Lower bounds from smaller clusters, for charges (+6, −3, −2, −1) of masses (3, 3, 1.5, 1)

Four point charges move in continuous three-dimensional space, with H = Σ pᵢ²/2mᵢ + Σᵢ<ⱼ qᵢqⱼ/rᵢⱼ and ħ = 1. Particles 1 to 4 have charges +6, −3, −2, −1 and masses 3, 3, 1.5, 1. E is the bottom of the spectrum, at zero total momentum. Labels such as 12 name groups of particles. Bound E by splitting H.

Bounds are rounded outwards (lower ones down, upper ones up). Gaps, and percentages of them, come from the printed numbers.

If H is split into pieces, E is at least the sum of their ground energies. An attraction −g/r with kinetic energy νk²/2, where the momentum k is conjugate to the separation, has the ground energy −g²/(2ν). An isolated pair has ν = 1/mᵢ + 1/mⱼ:
attracting pairs | g | ν | energy alone
12 | 18 | 2/3 | −243
13 | 12 | 1 | −72
14 | 6 | 4/3 | −13.5

Drop the repulsions (23, 24, 34) and divide each particle's kinetic energy equally among its attractions. Rounded down, the pairs get ν₁₂ = 4/9; ν₁₃ = 7/9; ν₁₄ = 10/9, so E ≥ −½[324/(4/9) + 144/(7/9) + 36/(10/9)] ≥ −473.28. Better, particle 1 gives all to 12. Then ν₁₂ = ν₁₃ = 2/3; ν₁₄ = 1, and E ≥ −½[324/(2/3) + 144/(2/3) + 36/1] = −369.00.

At zero total momentum p₁ can be eliminated, and any combination Σcₙpₙ with cⱼ − cᵢ = 1 (and c₁ = 0) is conjugate to the separation of i and j. A semidefinite program picks
k₁₂ = p₂ + 0.381p₃ + 0.452p₄, ν₁₂ = 0.658
k₁₃ = 0.09p₂ + p₃ + 0.204p₄, ν₁₃ = 0.902
k₁₄ = 0.016p₂ + 0.031p₃ + p₄, ν₁₄ = 1.159
To three decimals, Σνk² is 0.666p₂² + 0.999p₃² + 1.331p₄² + 0.665p₂·p₃ + 0.665p₂·p₄ + 0.667p₃·p₄, and twice the kinetic energy is 0.667p₂² + p₃² + 1.333p₄² + 0.667p₂·p₃ + 0.667p₂·p₄ + 0.667p₃·p₄. Unrounded, the latter minus the former is positive semidefinite. So E ≥ −½[324/0.658 + 144/0.902 + 36/1.159] ≥ −341.56.

A triple can also keep part of a repulsion. Each takes a positive part of the kinetic form, which fixes its three ν (rounded here, with their shares of the isolated values; the rest of each is spent in triples that lack that pair). Its energy is at least inf (hφ)/φ for its Hamiltonian h and any φ > 0 (Barta). Here log φ is a polynomial of 255 terms in compactified distances, and Bernstein expansions verify the infimum. With optimized shares:
123: potential −17.1/r₁₂ − 10.92/r₁₃ + 6/r₂₃, with ν₁₂ = 0.6332 (95%), ν₁₃ = 0.8653 (87%), ν₂₃ = 0.8577 (86%). Its pair 12 alone would have −230.9, and the triple is above −250.509.
124: potential −0.9/r₁₂ − 3.42/r₁₄ + 3/r₂₄, with ν₁₂ = 0.03341 (5.0%), ν₁₄ = 0.47432 (36%), ν₂₄ = 0.41421 (31%). Its pair 14 alone would have −12.33, and the triple is above −12.628.
134: potential −1.08/r₁₃ − 2.58/r₁₄ + 2/r₃₄, with ν₁₃ = 0.1320 (13%), ν₁₄ = 0.7262 (54%), ν₃₄ = 0.6385 (38%). Its pair 14 alone would have −4.583, and the triple is above −4.764.
So E ≥ −250.509 − 12.628 − 4.764 ≥ −267.91.

From above, 200 correlated Gaussians give E ≤ −266.93, in ball arithmetic. Relative to that energy:
pieces | E ≥ | gap | seconds
pairs, equal shares | −473.28 | 77% | –
pairs, tuned shares | −369.00 | 38% | –
pairs, mixed momenta | −341.56 | 28% | 0.03
triples | −267.91 | 0.37% | 61
Thus −267.91 ≤ E ≤ −266.93, from the row for triples. Triples close 99% of the gap that pairs leave.

The rest is uncertified. The triples' own trial energies add up to −267.04, so up to about 89% of their gap comes from bounding them, and the rest from the splitting. With the repulsions dropped, the best triples would give about −339. In the Gaussian state the repulsion is 42.9 (23), 3.03 (24) and 1.95 (34), or 64% of the pairs' gap of 74.63. Each triple's mean in that state exceeds its bound. The last column is the loss, relative to |E|, of the best splitting without that triple and its copies.
triple | mean | excess, over all copies | loss without it
123 | −249.994 | 0.515 | 22%
124 | −12.293 | 0.335 | 3.0%
134 | −4.649 | 0.115 | 1.3%

The relaxations' optimal ⟨1/r⟩, beside the Gaussian state's:
pairs | coupling | pairs' optimum | triples' optimum | Gaussians
12 | −18 | 27.4 | 27 | 26.7
13 | −12 | 13.3 | 7.9 | 7.86
14 | −6 | 5.18 | 1.1 | 1.02
23 | +6 | dropped | 7.1 | 7.15
24 | +3 | dropped | 1.1 | 1.01
34 | +2 | dropped | 0.97 | 0.976